Casimir bounds for Fe₈ as a sulfide-bridged cube

Sites 1, 3, 6 are Fe²⁺ (s = 2); sites 2, 4, 5, 7, 8 are Fe³⁺ (s = 5/2). H = Σ J Sᵢ·Sⱼ over 12 bonds (model values, cm⁻¹):
J = 300 on 7–8
J = 200 on 1–2, 1–4, 1–5, 3–7, 4–8, 5–8, 6–7
J = 150 on 2–3, 2–6, 3–4, 5–6
Bound E₀, the lowest of its 972,000 energies, by splitting H into solvable pieces.

Bounds, including those in the coupled state's steps, are rounded outwards (lower ones down, upper ones up). Gaps, the slack and its shares come from the printed numbers.

If H is a sum of pieces, E₀ is at least the sum of their lowest eigenvalues. S(A) sums the spins on the sites A, so S(A)² = Σ s(s+1) + 2Σ Sᵢ·Sⱼ. Two such spins of sizes a and b, coupled to c (written a ⊗ b → c), have S(A)·S(B) = [c(c+1) − a(a+1) − b(b+1)]/2. Images are under (3 6)(4 5).

Minimizing each bond, E₀ ≥ −5×200×2×(5/2 + 1) − 4×150×2×(5/2 + 1) − 2×200×(5/2)×(5/2 + 1) − 300×(5/2)×(5/2 + 1) = −17325. That would need S₈·S(4,5,7) = −3×8.75 = −26.25, below its minimum −21.25.

A star is a site with some of its neighbours. A linear program shares the couplings among stars:
  200 S₁·S(2,4,5) ≥ −200×2×(15/2 + 1) = −3400
  150 S₃·S(2,4,7) ≥ −150×2×(15/2 + 1) = −2550; likewise S₆·S(2,5,7)
  200 S₈·S(4,5,7) ≥ −200×(5/2)×(15/2 + 1) = −4250
  50 S₇·S(3,8) ≥ −50×(5/2)×(9/2 + 1) = −687.5; likewise S₇·S(6,8)
Pairs in several pieces get their full J: 150 + 50 = 200 on 3–7; 200 + 2×50 = 300 on 7–8 (and pairs equivalent by symmetry). So E₀ ≥ −3400 − 2×2550 − 4250 − 2×687.5 = −14125. Bicliques such as S(1,3)·S(2,4) gain nothing.

Any state's mean energy bounds E₀ from above. A collinear state with 2, 4, 5, 7 down satisfies every bond and gives −1875 − 2×1250 − 5×1000 − 4×750 = −12375. In a coupled state Sᵢ acts as gᵢS(A) (projection theorem), with g = 1 at first. Joining A to B adds the energy K times the product S(A)·S(B), where K = Σ J gᵢgⱼ over the bonds between them:
  Align S(2,4,5) to 15/2: g = 1/3.
  Align S(3,6,8) to 13/2: g = 4/13 for s = 2 and 5/13 for s = 5/2.
  S₁ with S(2,4,5), 2 ⊗ 15/2 → 11/2: product (35.75 − 6 − 63.75)/2 = −17, K = 3×200×(1/3) = 200, energy −3400; g scales by (6 − 17)/35.75 = −4/13 and 17/13.
  S(1,2,4,5) with S₇, 11/2 ⊗ 5/2 → 8: product (72 − 35.75 − 8.75)/2 = 13.75, K = 0, energy 0; g scales by (35.75 + 13.75)/72 = 11/16 and 5/16.
  S(1,2,4,5,7) with S(3,6,8), 8 ⊗ 13/2 → 3/2: product (3.75 − 72 − 48.75)/2 = −58.5, K = 4×150×(187/624)×(4/13) + 2×200×(187/624)×(5/13) + 2×200×(4/13)×(5/16) + 300×(5/16)×(5/13) > 175.949, energy < −10293.0.
So E₀ ≤ −3400 − 10293.0 = −13693, with S = 3/2.

method | certified E₀ | relative gap to −13863
12 bonds | ≥ −17325 | 25%
+ 32 stars | ≥ −14125 | 1.9%
+ 6 bicliques | ≥ −14125 | 1.9%
+ mixtures of S(A)², S(B)², S(A)·S(B) (0.2 s) | ≥ −14125 | 1.9%
SDP, ⟨O†O⟩ ≥ 0 for O linear in the spins (18 moments, <0.1 s) | ≥ −17719 | 28%
SDP, O quadratic (244 moments, 0.1 s) | ≥ −13875 | 0.087%
collinear | ≤ −12375 | 11%
coupled | ≤ −13693 | 1.2%
matrix-product state (80 multiplets kept, S = 3/2, 1 s) | ≤ −13863 | 0

Uncertified ⟨Sᵢ·Sⱼ⟩, averaged over images, in the matrix-product state (coupled state in brackets): −5.64 (−5.67) on 1–2, −5.60 (−5.67) on 1–4, −5.59 (−5.39) on 2–3, −5.56 (−5.39) on 3–4, −5.58 (−5.63) on 3–7, −6.91 (−6.74) on 4–8, −7.18 (−7.03) on 7–8. The last split's slack, −13863 + 14125 = 262, divides among its pieces by how far their means in that state (from unrounded correlations) exceed their minima:
piece | mean | minimum | share with images
50 S₇·S(3,8) | −638 | −687.5 | 38%
150 S₃·S(2,4,7) | −2510.3 | −2550 | 30%
200 S₈·S(4,5,7) | −4200 | −4250 | 19%
200 S₁·S(2,4,5) | −3367 | −3400 | 13%